Closed-form bounds for [7]dendralene in the Hubbard model

The molecule is C₁₄H₁₆, with the SMILES C=CC(=C)C(=C)C(=C)C(=C)C(=C)C=C. Its 14 carbons, numbered in that order, have one π orbital each, and the 13 bonds are 1–2–3–4, 5–6, 7–8, 9–10, 11–12, 13–14, 3–5, 5–7, 7–9, 9–11 and 11–13. The Hamiltonian is H = −t Σ hᵢⱼ + U Σ nᵢ↑nᵢ↓, where hᵢⱼ = Σσ (c†ᵢσ cⱼσ + h.c.) hops along a bond. Here t = 1 and U = 3, so energies are in units of t.

We bracket E₀, the lowest energy of this finite lattice model with 14 π electrons, from the bond graph and its spectrum. Working figures are rounded, while bounds come from interval arithmetic.

Bounds are rounded outwards (lower ones down, upper ones up), and working figures to the nearest. Gaps and percentages come from the printed bounds.

The graph is bipartite, with the seven atoms 1, 3, 6, 7, 10, 11 and 14 on one sublattice and seven on the other, so by Lieb's theorem the ground state has spin 0. Its adjacency matrix A has no zero eigenvalues, and the eigenvalues are ±x, where y = x² solves y⁷ − 13y⁶ + 61y⁵ − 129y⁴ + 129y³ − 61y² + 13y − 1 = 0. So x = 2.2853, 1.9319, 1.4534, 1, 0.6880, 0.5176 and 0.4376. Dropping the repulsion gives E₀ ≥ −2Σx ≥ −16.628.

Langer and Mattis's bound splits H − 10.5 by spin, into two copies of Tσ + 0.75Σsᵢ(nᵢσ − ½), where Tσ is one spin's hopping and sᵢ = 2nᵢ,−σ − 1 = ±1 is conserved. With s the diagonal matrix of those signs, each is at least −½tr√(A² + 0.5625 − 0.75(As + sA)). Changing sign on one sublattice reverses only the last term, so by concavity it can be dropped:
E₀ ≥ 10.5 − tr√(A² + 0.5625) ≈ 10.5 − 2(2.4052 + 2.0724 + 1.6355 + 1.2500 + 1.0178 + 0.9113 + 0.8683) = −9.8210, and the certified bound is E₀ ≥ −9.821.

Counting closed walks avoids the eigenvalues. From tr A² = 26, Jensen's inequality gives E₀ ≥ 10.5 − 14√(13/7 + 0.5625) ≥ −11.278. The graph has 13 bonds, 17 two-bond paths, 20 three-bond paths and five three-armed stars, so tr A⁴ = 2×13 + 4×17 = 94 and tr A⁶ = 2×13 + 12×17 + 6×20 + 12×5 = 410. The Gauss rule with these moments of y = x² has nodes at the roots of 20y² − 103y + 57, 0.6306 and 4.5194, with weights 9.5844 and 4.4156. It can only overestimate √(y + 0.5625), whose fourth derivative is negative, so E₀ ≥ −9.924, which recovers 93% of the 1.457 that Jensen lost.

For upper bounds, let the two spins fill the negative levels of −A with opposite staggered potentials ±Δ. At Δ = 1, with ω = √(x² + Δ²), each eigenvalue ±x contributes −x²/ω to the hopping energy and Δ/ω to the total staggered moment.

x | eigenvalues | ω | x²/ω | Δ/ω
2.2853 | 2 | 2.4945 | 2.0936 | 0.4009
1.9319 | 2 | 2.1754 | 1.7157 | 0.4597
1.4534 | 2 | 1.7642 | 1.1974 | 0.5668
1.0000 | 2 | 1.4142 | 0.7071 | 0.7071
0.6880 | 2 | 1.2138 | 0.3900 | 0.8239
0.5176 | 2 | 1.1260 | 0.2379 | 0.8881
0.4376 | 2 | 1.0916 | 0.1754 | 0.9161

The hopping energy is −13.0342, and the moment per atom is m = 0.68037. Each atom's double occupancy is (1 − mᵢ²)/4, and uneven moments only lower the total, so this spin-density wave's repulsion is at most 10.5(1 − m²) ≈ 5.6395, and E₀ ≤ −7.394. A self-consistent unrestricted determinant reaches −7.522, with |n↑ − n↓| = 0.81 (4, 12), 0.80 (6, 8, 10), 0.77 (1, 14), 0.62 (2, 13), 0.54 (5, 9) and 0.53 (3, 7, 11) on the atoms in brackets.

The free determinant Φ can also be mixed with Σ(nᵢ↑ − ½)(nᵢ↓ − ½)Φ. Φ's bond orders pᵢⱼ = (sign A)ᵢⱼ are 0.906 (1–2), 0.413 (2–3), 0.825 (3–4), 0.377 (3–5), 0.836 (5–6), 0.382 (5–7) and 0.834 (7–8) up to symmetry. Before rounding, they have Σp⁴ = 4.0224 over all pairs and Σp³ = 4.7228 over bonds. By Wick's theorem the new state has norm² v = (14 + 2×4.0224)/16 = 1.3778, and lies (16.6276 + 2×4.7228)/(4v) = 4.7309 above Φ. This two-state mixture has about −6.1276 + 2.36545 − √(2.36545² + 9v), and gives E₀ ≤ −8.004.

A product of singlets puts the two-electron ground state on 1–2, 3–4, 5–6, 7–8, 9–10, 11–12 and 13–14 (1.5 − √6.25 = −1.0000 each). The other six bonds average to zero, so E₀ ≤ −7.000.

With the two-state mixture, −9.821 ≤ E₀ ≤ −8.004, a gap of 23% of that state's binding energy from separate atoms. Redoing the closed-form constructions at other U, with Δ retuned (to 0, the free determinant, for U ≤ 1), gives:

U | E₀ ≥ | ≤ spin-density wave | ≤ two-state mixture | ≤ product of singlets | gap to the best of these
0.5 | −15.007 | −14.877 | −14.949 | −12.358 | 0.39%
1 | −13.627 | −13.127 | −13.402 | −10.930 | 1.7%
2 | −11.450 | −9.720 | −10.594 | −8.652 | 8.1%
4 | −8.560 | −5.897 | −5.519 | −5.798 | 45%
8 | −5.509 | −3.164 | 4.055 | −3.304 | 67%
16 | −3.088 | −1.613 | 22.809 | −1.723 | 79%